Quantum bond vibrations in a C₁₂H₁₂ skeleton with one eight-membered ring

In a Su–Schrieffer–Heeger model without Coulomb terms, 12 π electrons in all, each of spin ½, move on 12 carbon atoms, bonded along 1–2–3–4–5–6–7–8–9–10–11–12, 3–10. The one-electron matrix h has −t on each of the 12 bonds, and each t is the coordinate of its own untruncated oscillator, with the potential (t − 1)²/κ and the quantum ω. In units of an unstrained bond's hopping, κ = 1 and ω = 0.1. Enclose the ground energy E, counted from the free oscillators' zero-point energy.

Bounds are rounded outwards (lower ones down, upper ones up), and both terms of a bond's energy are rounded so as to lower it. The tables' gaps come from the printed numbers.

At t = 1, det(x + h) = x²(x⁵ − 2x⁴ − 4x³ + 7x² + 4x − 5)(x⁵ + 2x⁴ − 4x³ − 7x² + 4x + 5). The occupied Hückel levels are −2.224, −1.671, −1.552, −1.119, −0.775, 0, which give −14.682. A Lewis structure that doubles 1–2, 3–10, 4–5, 6–7, 8–9, 11–12, at t = 2, gives E ≤ −6·3 = −18.

At any geometry the electrons' energy is at least −tr|X|, with X = h − μ, and tr|X| ≤ tr(A + XA⁻¹X)/2 for every matrix A > 0. That is quadratic in the t's, so H lies above a set of softened harmonic oscillators. For μ = 0 and a diagonal A, each atom adds −A/2. A bond gains −ct², with c the mean of 1/A on its two atoms, and its ground energy is −c/(1 − κc) + (ω/2)(√(1 − κc) − 1).
A = 2.4, as in McClelland's bound, gives E ≥ −12·1.2 − 12(0.7143 + 0.0119) = −23.1144. Better, take A = 1.9 on the two atoms with one bond, 2.4 on the eight atoms with two bonds and 2.8 on the two atoms with three bonds:
two bonds of type 1–2: c = 215/456, 1 − κc = 241/456, energy −0.8922 − 0.0137
five bonds of type 2–2: c = 5/12, 1 − κc = 7/12, energy −0.7143 − 0.0119
four bonds of type 2–3: c = 65/168, 1 − κc = 103/168, energy −0.6311 − 0.0109
one bond of type 3–3: c = 5/14, 1 − κc = 9/14, energy −0.5556 − 0.01
So E ≥ −(2·1.9 + 8·2.4 + 2·2.8)/2 − 2·0.9059 − 5·0.7262 − 4·0.642 − 1·0.5656 = −22.8764.

From above, relaxing the bonds to t = 1 + κp, with p the bond order, moves the levels to −3.45, −2.70, −2.46, −2.02, −1.53, −0.51, at an elastic cost of 5.429. From the unrounded levels, that determinant gives E ≤ −19.920, and mixing in states with one phonon and one electron–hole pair gives E ≤ −19.963 (30 ms). The unrounded levels' HOMO–LUMO gap goes from 0 to 1.027. The tables give upper minus lower bound relative to the upper bound's gain over Hückel, here 5.281. The choice A = |X|, with μ at the Fermi level, makes the inequality exact at one geometry. At the relaxed one its diagonal is 1.79, 2.28, 2.29, 2.10, 2.11, 2.11, 2.11, 2.11, 2.10, 2.29, 2.28, 1.79. The first two rows are worked above, and the last bound is a separate certificate with a full matrix A.
A | E ≥ | gap
a number | −23.1144 | 60%
by number of bonds | −22.8764 | 55%
|X| with every t ≈ 1.60 | no bound: A is singular | undefined
|X| at the relaxed geometry | no bound: the oscillators are unstable | undefined
optimized (70 ms) | −20.249 | 5.4%

The optimized A leaves frequencies of 0.05, 0.29, 0.31, 0.49, 0.50, 0.56, 0.56, 0.71, 0.73, 0.76, 0.76, 0.79 times ω. Against the determinant it loses 0.329, 17% of that in the potential's minimum and 83% in zero-point energy, while the phonon admixture gains 0.043. Uncertified:
bonds | relaxed t | mean t in the lower bound
1–2, 11–12 | 1.93 | 1.90
2–3, 10–11 | 1.36 | 1.38
3–4, 9–10 | 1.29 | 1.54
3–10 | 1.80 | 1.51
4–5, 8–9 | 1.91 | 1.65
5–6, 7–8 | 1.29 | 1.55
6–7 | 1.91 | 1.64

one change | range of relaxed t | E ≥, relaxed A | E ≥, optimized A | E ≤ | gap
ω = 0.03 | as above | unstable | −20.056 | −19.933 | 2.3%
ω = 0.3 | as above | unstable | −20.776 | −20.039 | 14%
ω = 0.5 | as above | unstable | −21.247 | −20.106 | 21%
ω = 1 | as above | unstable | −22.271 | −20.243 | 36%
κ = 0.1 | 1.03 to 1.09 | unstable | −15.319 | −15.192 | 25%
κ = 0.2 | 1.07 to 1.17 | unstable | −15.876 | −15.707 | 16%
κ = 0.3 | 1.10 to 1.26 | unstable | −16.423 | −16.227 | 13%
κ = 1.2 | 1.33 to 2.12 | unstable | −21.361 | −21.058 | 4.8%
κ = 1.5 | 1.38 to 2.42 | unstable | −23.044 | −22.718 | 4.1%